A ground-state bootstrap for a spin-½ chain with XIX, XZ and ZX terms

Each site n ∈ ℤ has a spin ½, with Pauli matrices Xₙ, Yₙ, Zₙ, and

H = Σₙ [−XₙXₙ₊₂ − 0.5 (XₙZₙ₊₁ + ZₙXₙ₊₁)].

Without a trial state, bound ⟨XₙZₙ₊₁⟩ and the energy per site, e, in every translation-invariant ground state.

Bounds are rounded outwards (lower ones down, upper ones up). Widths and percentages come from the printed bounds.

A ground state is stationary and no local operator A can lower its energy, so ⟨[H, A]⟩ = 0 and ⟨A†[H, A]⟩ ≥ 0. Here

[H, Xₙ] = 2i(−0.5Xₙ₋₁Yₙ − 0.5YₙXₙ₊₁),
[H, Yₙ] = 2i(0.5Xₙ₋₁Xₙ − 0.5Zₙ₋₁Zₙ + 0.5XₙXₙ₊₁ − 0.5ZₙZₙ₊₁ − Xₙ₋₂Zₙ − ZₙXₙ₊₂),
[H, Zₙ] = 2i(0.5Zₙ₋₁Yₙ + 0.5YₙZₙ₊₁ + Xₙ₋₂Yₙ + YₙXₙ₊₂).

A semidefinite program over locally translation-invariant density matrices on four spins gives only ⟨XₙZₙ₊₁⟩ ≥ −0.708. Each line adds one equation, or the real part of one inequality, rescaled and with its strings translated to the origin. It was picked for its gain and brevity, from up to 12 violated ones tried at that step. Its value at the previous optimum and the program's new bound follow.
- A = X₂ + iX₁Y₂: ⟨2X₁Z₂ + Z₁X₂ + X₁X₃⟩ ≥ 1 (was −1.41), and now ⟨XₙZₙ₊₁⟩ ≥ −0.001.
- A = 2X₂ + iX₁Y₂: ⟨7X₁Z₂ + 5Z₁X₂⟩ ≥ 4 (was 0.004), and now ⟨XₙZₙ₊₁⟩ ≥ 0.076.
- A = Z₁ + X₂ − iY₁Z₂: ⟨5X₁Z₂ + 2Y₁Y₂ − 3Z₁X₂ + 12X₁X₃ − 2Z₁Z₃ − 4X₁Z₄⟩ ≥ 2 (was −3.01), and now ⟨XₙZₙ₊₁⟩ ≥ 0.088.
- A = Z₁ + 2X₂ + 2iX₁Y₂: ⟨17X₁Z₂ + 4Y₁Y₂ + 5Z₁X₂ + 12X₁X₃⟩ ≥ 8 (was 6.78), and now ⟨XₙZₙ₊₁⟩ ≥ 0.105.

Starting afresh from e ≤ 1.001:
- A = 2Y₁ + Y₂ + 2iZ₁Z₂: ⟨7X₁Z₂ − 6Y₁Y₂ + 3Z₁X₂ + 26X₁X₃ − 6Z₁Z₃ − 8X₁Z₄ − 4Z₁X₄⟩ ≥ 6 (was −26.31), and now e ≤ 0.289.
- A = 2X₂ + iX₁Y₂: ⟨7X₁Z₂ + 5Z₁X₂⟩ ≥ 4 (was −7.75), and now e ≤ −0.085.
- A = 2X₁ + 2iY₁X₂ − iZ₁Y₂: ⟨5X₁Z₂ + 4Y₁Y₂ + 27Z₁X₂ + 20X₁X₃ + 4Z₁Z₃ + 8X₁Z₄⟩ ≥ 8 (was −4.72), and now e ≤ −0.226.
The short conditions tried left ⟨XₙZₙ₊₁⟩ ≤ 0.708 almost or wholly unchanged.

The state may be averaged over complex conjugation and over the Pauli strings that commute with H, which settles many equations. With the remaining ones that fit the window (for single strings A within it), and the inequalities of all A on k adjacent spins, the bounds are as follows. Widths are those of e, relative to the estimate |e| ≈ 1.23444 from the trial state below.

spins | k | equations | ⟨XₙZₙ₊₁⟩ | e | width / |e| | time
3 | 1 | 0 | −0.501 to 0.708 | −1.367 to 0.001 | 111% | 0.06 s
4 | 2 | 0 | 0.155 to 0.708 | −1.367 to −0.362 | 81% | 0.08 s
5 | 3 | 8 | 0.313 to 0.615 | −1.286 to −0.658 | 51% | 0.3 s
6 | 4 | 24 | 0.415 to 0.588 | −1.286 to −0.789 | 40% | 6 s

A matrix-product state of bond dimension 32 has ⟨XₙZₙ₊₁⟩ = 0.4381 and proves e ≤ −1.23444. On six spins:

conditions | ⟨XₙZₙ₊₁⟩
equations only | −0.580 to 0.612
equations, k = 1 | −0.435 to 0.612
equations, k = 2 | 0.187 to 0.612
equations, k = 3 | 0.325 to 0.609
equations, k = 4 | 0.415 to 0.588
e ≤ −1.23444 only | 0.321 to 0.633
equations, k = 4, e ≤ −1.23444 | 0.420 to 0.535

The interval from commutators, of width 0.173, is 1.8 times narrower than the one from the trial energy, of width 0.312. On six spins positivity alone gives e ≥ −1.286, and commutators add nothing to these digits. Without a trial state, the best bounds are 0.415 ≤ ⟨XₙZₙ₊₁⟩ ≤ 0.588 and −1.286 ≤ e ≤ −0.789. They come from the first table's row for six spins. The programs' certificates are not printed.